A sum of squares for two coupled anharmonic coordinates

(a) A particle in two dimensions has H = −∇² + V with V = x⁴/4 + y⁴/4 − xy²/2 (ħ²/2m = 1). E₀ is its lowest energy. Enclose E₀ between a sum of squares and a Gaussian.
(b) As in (a), with V = x⁴/4 + 2y⁴ − xy²/2.

Bounds are rounded outwards (lower ones down, upper ones up). Gaps and percentages come from the rounded numbers as printed.

(a) For any real vector field W, H = ΣAᵢ†Aᵢ + U with Aᵢ = ∂ᵢ + Wᵢ and U = V + div W − |W|². So E₀ ≥ min U.

W = (x/2, y/2) has div W = 1 and |W|² = x²/4 + y²/4, so
  U = x⁴/4 + y⁴/4 − xy²/2 − x²/4 − y²/4 + 1
    = (1/4)(x² − 7/6)² + (1/4)(y² − x − 1/2)² + (1/12)(x − 3/2)² + 59/144
and E₀ ≥ 59/144 > 0.409.

W = (x/2 − 1/4, y/2) has div W = 1 and |W|² = x²/4 + y²/4 − x/4 + 1/16, so
  U = x⁴/4 + y⁴/4 − xy²/2 − x²/4 − y²/4 + x/4 + 15/16
    = (1/4)(x² − 1)² + (1/4)(y² − x − 1/2)² + 5/8
and E₀ ≥ 5/8 = 0.625.

W = (3x/4 − y²/3, y/2) has div W = 5/4 and |W|² = y⁴/9 − xy²/2 + 9x²/16 + y²/4, so
  U = x⁴/4 + 5y⁴/36 − 9x²/16 − y²/4 + 5/4
    = (1/4)(x² − 9/8)² + (5/36)(y² − 9/10)² + 1051/1280
and E₀ ≥ 1051/1280 > 0.821.

Upper bound. Let ψ² be Gaussian with variances (α, β) and mean (x₀, 0), so that its kinetic energy is 1/(4α) + 1/(4β). Here ⟨V⟩ = x₀⁴/4 + 3x₀²α/2 + 3α²/4 + 3β²/4 − x₀β/2. With α = 1/2, β = 1/2 and x₀ = 1/4, E₀ ≤ (1/2 + 1/2) + (241/1024 + 3/16 − 1/16) = 1393/1024 < 1.361.

So 0.821 ≤ E₀ ≤ 1.361, a gap of 40% of the zero-point energy (1.35). Numerically (uncertified) E₀ ≈ 1.2918. On the same scale the lower bounds 0.409, 0.625 and 0.821 miss it by 65%, 49% and 35%, and the upper by 5.1%.

(b) W = (3x/4, 3y/4) has div W = 3/2 and |W|² = 9x²/16 + 9y²/16, so
  U = x⁴/4 + 2y⁴ − xy²/2 − 9x²/16 − 9y²/16 + 3/2
    = (1/4)(x² − y²/2 − 9/8)² + (31/16)(y² − 35/124)² + (1/4)(xy − y)² + 1021/992
and E₀ ≥ 1021/992 > 1.029.

W = (x/2, y) has div W = 3/2 and |W|² = x²/4 + y², so
  U = x⁴/4 + 2y⁴ − xy²/2 − x²/4 − y² + 3/2
    = (1/4)(x² − y²/2 − 1/2)² + (31/16)(y² − 11/31)² + (1/4)(xy − y)² + 37/31
and E₀ ≥ 37/31 > 1.193.

W = (2x/3 − 1/6, 4y/3) has div W = 2 and |W|² = 4x²/9 + 16y²/9 − 2x/9 + 1/36, so
  U = x⁴/4 + 2y⁴ − xy²/2 − 4x²/9 − 16y²/9 + 2x/9 + 71/36
    = (1/4)(x² − 43/45)² + 2(y² − x/8 − 4/9)² + x²/480 + 607/450
and E₀ ≥ 607/450 > 1.348.

Upper bound. Here ⟨V⟩ = x₀⁴/4 + 3x₀²α/2 + 3α²/4 + 6β² − x₀β/2. With α = 1/2, β = 1/4 and x₀ = 0, E₀ ≤ (1/2 + 1) + (3/16 + 3/8) = 33/16 < 2.063.

So 1.348 ≤ E₀ ≤ 2.063, a gap of 36% of the zero-point energy (2.00). Numerically (uncertified) E₀ ≈ 1.9950. On the same scale the lower bounds 1.029, 1.193 and 1.348 miss it by 48%, 40% and 32%, and the upper by 3.4%.